Heat-bath dynamics of the Blume–Emery–Griffiths chain

Each site of an infinite chain has a spin +, 0 or −. There may be no bond +− or −+. A configuration's weight has a factor 2 for each bond ++ or −− and 1/2 for each spin 0. At rate 1 each site is redrawn given all the others. Bound the generator's gap Δ in equilibrium.

All bounds are rounded outwards (lower ones down, upper ones up). The percentage width comes from the printed bounds, as does the factor after “at least”, which is rounded down.

Minus the generator is H = Σhᵢ, with projectors hᵢ = 1 − (conditional average over site i). In each context, with a dot for that site, the odds of +:0:− are
8:1:0 in +·+
4:1:0 in +·0 0·+
2:1:2 in 0·0
0:1:4 in 0·− −·0
0:1:8 in −·−
Elsewhere its value is forced.
The moves connect all fillings of 2 or more sites, so only constants are invariant.

Path coupling gives Δ ≥ κ if a one-site difference between two copies always heals faster, by κ, than it spreads. The same update rule extends to forbidden configurations, so the copies may pass through those. The difference heals at rate 1, and spreads at the total variation by which it shifts a neighbour's law. When the site beyond is +, 0, −, that is:
difference | either side | worst total
+/0 | 4/45, 2/5, 4/5 | 8/5
+/− | 8/9, 4/5, 8/9 | 16/9
0/− | 4/5, 2/5, 4/45 | 8/5
So κ = 1 − 16/9 = −7/9, which fails.

H² is H plus anticommutators, and only nearby ones can be negative. They obey {hᵢ,hⱼ} ≥ −c(hᵢ + hⱼ), with c the largest canonical correlation below 1 between the two sites, given the rest. The leading cases, one for each nonzero value:
context | joint weights | c²
+··+ | [[32,4,0], [4,1,0], [0,0,0]] | 16²/(36·5·36·5) = 16/2025
+··0 | [[16,4,0], [2,1,2], [0,0,0]] | 16/45
+··− | [[0,4,0], [0,1,4], [0,0,0]] | 16²/(4·5·5·4) = 16/25
So c ≤ 4/5: H² ≥ (1 − 2c)H has coefficient −3/5 and fails.

The transfer matrix on +, 0, − is [[4,1,0], [2,1,2], [0,1,4]]/2. From x(x − 2)(2x − 5) = 0 its top eigenvalue is 5/2, with left vector (2, 1, 2) and right (1, 1, 1). So P(++) = 8/25, P(+0) = 2/25, P(0+) = 2/25, P(00) = 1/25, P(0−) = 2/25, P(−0) = 2/25, P(−−) = 8/25.

Upper bounds. A test function Σₓe^(ikx)uₓ gives Δ ≤ f/S, its Dirichlet form over its variance, per site. Below, [w] is 1 where the string w occurs and 0 elsewhere. For u = spin at k = 0, f sums probability × rate × |change|² over one direction of each move that contributes: +(0→+)+ 4/125 × 8/9 × 1; +(0→+)0 2/125 × 4/5 × 1; 0(0→+)+ 2/125 × 4/5 × 1; 0(0→+)0 1/125 × 2/5 × 1; 0(−→+)0 2/125 × 2/5 × 4; 0(−→0) 2/25 × 1/5 × 1; −(−→0)0 8/125 × 1/5 × 1; −(−→0)− 32/125 × 1/9 × 1. S is the Fourier sum of the covariances at all distances, and both come from unrounded values. The best few distinct bounds from each length of string, with k the best multiple of π/2 or π/3 for each u:
u | mean | covariance at distance 0, 1, … | k | S | f | Δ ≤
spin | 0 | 4/5, 16/25, 64/125 | 0 | 36/5 | 788/5625 | 0.0195
[+] | 2/5 | 6/25, 4/25, 16/125 | 0 | 46/25 | 358/5625 | 0.0346
[0] | 1/5 | 4/25, 0, 0 | 0 | 4/25 | 644/5625 | 161/225
[+] − [0] | 1/5 | 14/25, 4/25, 16/125 | 0 | 54/25 | 1646/5625 | 0.136
[++] | 8/25 | 136/625, 96/625, 64/625 | 0 | 968/625 | 784/5625 | 98/1089
[+0] | 2/25 | 46/625, −4/625, 0 | 0 | 38/625 | 214/5625 | 107/171
[+++] | 32/125 | 0.190, 0.139, 0.0983 | 0 | 4128/3125 | 416/1875 | 65/387
[+0−] | 4/125 | 484/15625, −16/15625, −16/15625 | π | 0.0321 | 248/15625 | 0.495
Optimizing u on 2, 3, 4, 5, 6 sites (4, 10, 24, 58, 140 parameters, 0.1 s) gives Δ ≤ 0.0171, 0.0139, 0.0134, 0.0132, 0.0132 at k = 0.

Lower bounds. Let εₘ be the least nonzero level of m consecutive terms with the worst fixed boundary. Terms more than 1 apart commute, so their products are ≥ 0, and ‖h‖ ≤ 1. Squaring the block and adding its translates, as Knabe did, then gives Δ ≥ (mεₘ − 1)/(m − 1), which no length below makes positive. A semidefinite program also finds a γ for which H² − γH splits into positive m-term pieces and positive distant products, so Δ ≥ γ.
m | largest matrix | εₘ ≥ | that boundary | unknowns in the program | γ | seconds
2 | 7 | 1/5 | +…− | 9 | fails (≈ −0.60) | 0.02
3 | 17 | 0.0955 | 0…0 | 79 | fails (≈ −0.11) | 0.03
4 | 41 | 0.0600 | 0…0 | 528 | fails (≈ −0.0064) | 0.1
5 | 99 | 0.0450 | 0…0 | 3244 | 0.00902 | 7
6 | 239 | 0.0367 | 0…0 | – | not run | 0.08

So 0.00902 ≤ Δ ≤ 0.0132, a width of 32% of the upper bound. The level ε₆ exceeds Δ by a factor of at least 2.7.